The Hartree–Fock weight in HOCu, from energy moments

HOCu lies in the yz plane, with z pointing from O to Cu and H on the +y side. It has O–H = 0.97 Å, O–Cu = 1.78 Å and ∠HOCu = 107°. Ĥ is the Coulomb Hamiltonian of 6 electrons (32 more are frozen) in 10 orbitals: 13a′² 5a″² 14a′² of Hartree–Fock (RHF) in def2-TZVP, and the span of their 7 most occupied MP2 natural virtuals. Its rounded integrals define a finite-basis problem, not the continuum one. Energies are in mEh, with totals counted from E(RHF) = −1714.385 Eh. The Fock levels are 13a′ −470 (58% on Cu), 5a″ −382 (90% on O), 14a′ −377 (67% on O), 15a′ 547, 16a′ 873, 6a″ 908, 17a′ 1188, 18a′ 1675, 7a″ 1800 and 19a′ 1915. Percentages are uncertified weights of orbitals on atoms and, below, of vectors in excitations i → a of the RHF determinant (only the largest are listed).

ψ is the lowest of 2528 ¹A′ states (in Cs), with energy E₀. Bound w = |⟨Φ|ψ⟩|², for the RHF determinant Φ, from its Lanczos coefficients a_k (diagonal) and b_k, which encode its energy moments, and a sharp floor under the second level. Bounds are rounded outwards. Widths are taken from the printed bounds; other table entries, intermediate steps and diagnostics use unrounded values.

As exceptions, (V/D)², the share of the variance and the share of the slack come from the printed numbers.

The second ¹A′ level (78% 14a′ → 15a′), rounded down, is β = 527. A verified Cholesky factorization of Ĥ − β plus a rank-one term proves that only ψ lies below it (this step needs the whole matrix, and is not timed below). So w is Φ's whole weight below 527. These are the heaviest excitations in ψ, each with the norm V and mean energy D of its part of ĤΦ, and the first-order weight (V/D)² (all uncertified):
excitation | coupling V | energy D | (V/D)² | weight in ψ
5a″ 14a′ → 15a′ 6a″ | 152 | 1689 | 0.0081 | 0.0050
5a″² → 6a″² | 141 | 1804 | 0.0061 | 0.0040
14a′² → 15a′² | 86 | 1190 | 0.0052 | 0.0034
13a′ 5a″ → 16a′ 6a″ | 141 | 2112 | 0.0045 | 0.0028
13a′ 14a′ → 15a′ 16a′ | 101 | 1715 | 0.0035 | 0.0018

Their V² make up 39% of the variance, b₁² = 454.52². With a₁ = 0, Cantelli's inequality gives w ≥ 527²/(527² + 454.52²) ≈ 0.573. Next, a₂ = 2906.78, so the Ritz values are 1453.39 ∓ √(1453.39² + 454.52²) = −69.41 and 2976.19. As E₀ is below the first, averaging (Ĥ − 2976.19)² in Φ gives w ≤ (454.52² + 2976.19²)/3045.60² ≈ 0.978 (Gauss). For the other side, the pivots of the Lanczos matrix minus β start from d₁ = −527, with d₂ = 2906.78 − 527 + 454.52²/527 = 2771.8. Closing the chain with a* = β + b₂²/d₂ = 527 + 929.58²/2771.8 = 838.8 makes β an eigenvalue, with the levels −99.1, 527 and 3317.6 (Gauss–Radau) and the lowest eigenvector (1, −0.2180, 0.2161). No spectrum with these moments has less weight below β (Chebyshev–Markov–Stieltjes), so w ≥ 1/(1 + 0.2180² + 0.2161²) ≈ 0.913.

Repeating this for 9 steps (76 ms to find a_k and b_k), the lowest levels also enclose E₀ (Lehmann, Ritz). The last column uses the uncertified w = 0.96955:
k | a_k | b_k | d_k | a* | E₀ ≥ | E₀ ≤ | w ≥ | w ≤ | width/(1 − w)
1 | 0 | 455 | −527 | 135 | −392.1 | 0 | 0.573 | 1 | 14
2 | 2907 | 930 | 2772 | 839 | −99.2 | −69.4 | 0.913 | 0.978 | 2.1
3 | 3633 | 1585 | 2794 | 1426 | −80.6 | −75.1 | 0.956 | 0.972 | 0.53
4 | 5192 | 1938 | 3765 | 1525 | −77.07 | −76.07 | 0.9670 | 0.9704 | 0.11
5 | 4295 | 2403 | 2770 | 2612 | −76.63 | −76.29 | 0.9686 | 0.9700 | 0.046
6 | 6257 | 2751 | 3645 | 2604 | −76.49 | −76.36 | 0.96919 | 0.96970 | 0.017
7 | 6703 | 2808 | 4099 | 2451 | −76.429 | −76.392 | 0.96943 | 0.96962 | 0.0062
8 | 5399 | 2564 | 2949 | 2757 | −76.415 | −76.401 | 0.969509 | 0.969583 | 0.0024
9 | 6474 | 2724 | 3717 | 2523 | −76.4092 | −76.4048 | 0.969540 | 0.969569 | 0.00095

At k = 3, 85% of the slack is in the lower bound, whose spectrum puts 0.019 at 527. The true second level has 6.3×10⁻⁵, and the heaviest excited levels have 0.0044 at 2133 (22% 13a′ 5a″ → 16a′ 6a″), 0.0014 at 2143 (63% 5a″ 14a′ → 15a′ 7a″) and 0.0013 at 3867 (22% 5a″ 14a′ → 7a″ 19a′), uncertified. Lowering β to 225 or 44 would leave w ≥ 0.924 or 0.757. Knowing E₀ = −76.41 would give Eckart's w ≥ 527/603.41 ≈ 0.873, and Gordon's w ≤ 1/(1 + (76.41/454.52)²) ≈ 0.973, and then [0.9615, 0.9702] at k = 2, [0.9682, 0.9698] at k = 3 and [0.96925, 0.96961] at k = 4.